Which of these steps are valid? Checking proposed lower bounds for the ³S energy of P¹³⁺

In P¹³⁺, N = 2 electrons move around a fixed nucleus of charge Z = 15. In atomic units their nonrelativistic Hamiltonian is H = h₁ + h₂ + 1/r₁₂, with h = −½∇² − Z/r. We bound E, the lowest energy with total spin S = 1, orbital angular momentum L = 0 and even parity, in the continuum and not just in a basis set. H conserves those and the z components of S and L, so we fix them all. States and levels of H always mean those of this sector. Working is shown rounded, but the final bounds have been verified in interval arithmetic from the exact integrals. Bounds on E are rounded outwards, and other bounds may be too. Some working uses unrounded values, so its last digits may not match, and a number printed as zero may only be small.

Shells and pairs
The levels of h are −Z²/2n², which is −112.5 for the K shell (1s) and −28.125 for the L shell (2s and 2p). Call everything orthogonal to them external, or X. There h ≥ −Z²/18 = −12.500. All the spins are parallel, so the K shell holds at most one electron. The lowest occupation of the shells is KL, with a one-electron energy of −(5/8)Z² = −140.625. Its only ³S term comes from the configuration 1s 2s. Call it Φ. Here are the hydrogenic pair states, with the mean number of pairs that Φ has in each.
pair | number | ⟨r₁₂⟩ | ⟨1/r₁₂⟩
1s2s ³S | 1 | 0.4174 | 2.819

The upper bound
Summed over the pairs, the repulsion is 2.819, so the hydrogenic state has the energy −137.806. With Z − q in place of Z in its orbitals, it has −(5/8)(Z² − q²) + 0.1879(Z − q). That is least at q = 0.150, and gives E ≤ −137.820. Hydrogenic orbitals with the separate charges 15 for 1s and 14.6 for 2s, made orthogonal in order of n, give E ≤ −137.845.

A valid lower bound to start from
Bazley's inequality says that 1/r₁₂ ≥ Π(Π r₁₂ Π)⁻¹Π for any projector Π on pair states. Take Π to project on the KL pair states. The resulting Hamiltonian conserves the occupation of the shells. A pair within Π keeps a repulsion of 1/⟨r₁₂⟩. All other pairs keep nothing.

Φ keeps a repulsion of 2.396, which gives an energy of −138.229. Each other occupation that occurs in the sector has a floor under its energy.
occupation | floor
KX | −125.000
LX | −40.625
The only remaining occupation that symmetry doesn't rule out is X², with the floor −25.000.
So −138.230 ≤ E ≤ −137.845. Here, as exercises, are some proposals for other steps that a proof might take. We set them knowing the answers, and any of them may be wrong on purpose. An operator inequality has to hold in every state, so one test function can refute it, but only an argument can confirm it.

Proposal 1
Use Onsager's inequality, Σ 1/r_ij ≥ Σ (w∗σ)(r_i) − ½∫σ(w∗σ) − Nw(0)/2 for any charge σ, with w(r) = (1 − r/0.44)/0.11 for r < 0.44, and 0 beyond.
Check: This w is at most 1/r. The argument also needs the w-energy of the electrons minus σ to be nonnegative, so the Fourier transform of w must be nonnegative. Its transform is a positive multiple of (2 − 2 cos u − u sin u)/u⁴, where u = 0.44k. That is negative at k = 17, so the argument is false.

Proposal 2
For the pair state ψ = 1s2s ³S, use 1/r₁₂ ≥ w|ψ⟩⟨ψ| with w = ⟨1/r₁₂⟩³/⟨1/r₁₂²⟩.
Check: Here w = 2.819³/9.730 = 2.30. The sharpest test is the function f = r₁₂ψ, for which the left side is ⟨f|1/r₁₂|f⟩ = ⟨r₁₂⟩ = 0.417 and the right side is w⟨r₁₂⟩² = 0.401. So the step is valid, and follows from Bazley's inequality, which keeps 1/0.4174 = 2.40.

Proposal 3
Carry our bound over to the same term of Al¹¹⁺ by scaling, which gives −138.230·(13/15)² = −103.827.
Check: With lengths in units of 1/Z, H/Z² is a fixed one-electron operator plus 1/Z times the repulsion. So E/Z² can only fall as Z rises, and a lower bound on it carries over to smaller charges only. A trial state for Al¹¹⁺, with the charges 13 for 1s and 12.6 for 2s, made orthogonal in order of n, has the energy −103.222. So the step is valid, and leaves a window of 0.604.

Proposal 4
Give both ψ = 1s2s ³S and the excited pair ψ′ = 1s3s ³S some repulsion, with 1/r₁₂ ≥ 2.15|ψ⟩⟨ψ| + 0.77|ψ′⟩⟨ψ′|.
Check: The mean distances are 0.4174 and 0.9074, whose inverses are 2.40 and 1.10, so each term would be valid alone. But the two states have the same symmetry, and r₁₂ has an element of size 0.118 between them. The sum is valid exactly if the 2 × 2 matrix of r₁₂ is at most diag(1/2.15, 1/0.77). The diagonal margins are 0.0477 and 0.391, and their geometric mean, 0.137, has to be at least that element. So the step is valid. The second coefficient could go up to 0.832.

Proposal 5
Use Temple's inequality, E ≥ μ − σ²/(β − μ), where μ and σ² are the mean and variance of H in Φ. For the second level β, take the one-electron energy of KX.
Check: Here μ = −137.806 and σ² = 1.78. With β = −125.000, the formula gives −137.946. The inequality needs β to be above μ, and no higher than the true second level. The second condition holds, since the repulsion is positive. So does the first, and the step is valid.

Proposal 6
Keep part of the repulsion in all the other pair states too. With ψ = 1s2s ³S, V = 1/r₁₂ and Q = 1 − |ψ⟩⟨ψ|, use V ≥ 2.26|ψ⟩⟨ψ| + 0.2QVQ.
Check: Bazley's loss Δ = 2.819 − 1/0.4174 = 0.423 is a Schur complement: it is what the coupling QVψ costs when all of QVQ is there to resist it. With only 0.8 of QVQ left, the cost is Δ/0.8 = 0.529, and it is reached by f = [1 + c(r₁₂ − ⟨r₁₂⟩)]ψ with c = 1/(0.8⟨r₁₂⟩) = 2.99. So ψ can keep up to 2.290, and the step is valid.

Proposal 7
Replace the repulsion by a simpler function, with 1/r₁₂ ≥ 7.3 exp(−2.9r₁₂).
Check: The function exp(2.9r)/r is least at r = 1/2.9, where it is 2.9e = 7.88. That has to be at least 7.3, so the step is valid. In Φ, the right side has the mean 7.3·0.328 = 2.40, against the 2.40 that Bazley's inequality keeps.

Proposal 8
Suppose that an outer electron feels the screening potential 0.7/(r + 0.15). Make its levels exactly solvable, with 0.7/(r + 0.15) ≥ 0.28/r − 0.025/r².
Check: Multiplied by r²(r + 0.15), this says that 0.420r² − 0.0170r + 0.00375 ≥ 0. That needs 0.0170 to be at most 2√(0.420·0.00375) = 0.0794. So the step is valid. The last term lowers (l + ½)² by 0.05, to 0.200 for l = 0. So the 2s level is at least −(15 − 0.28)²/2(1.5 + √0.200)², or −28.6.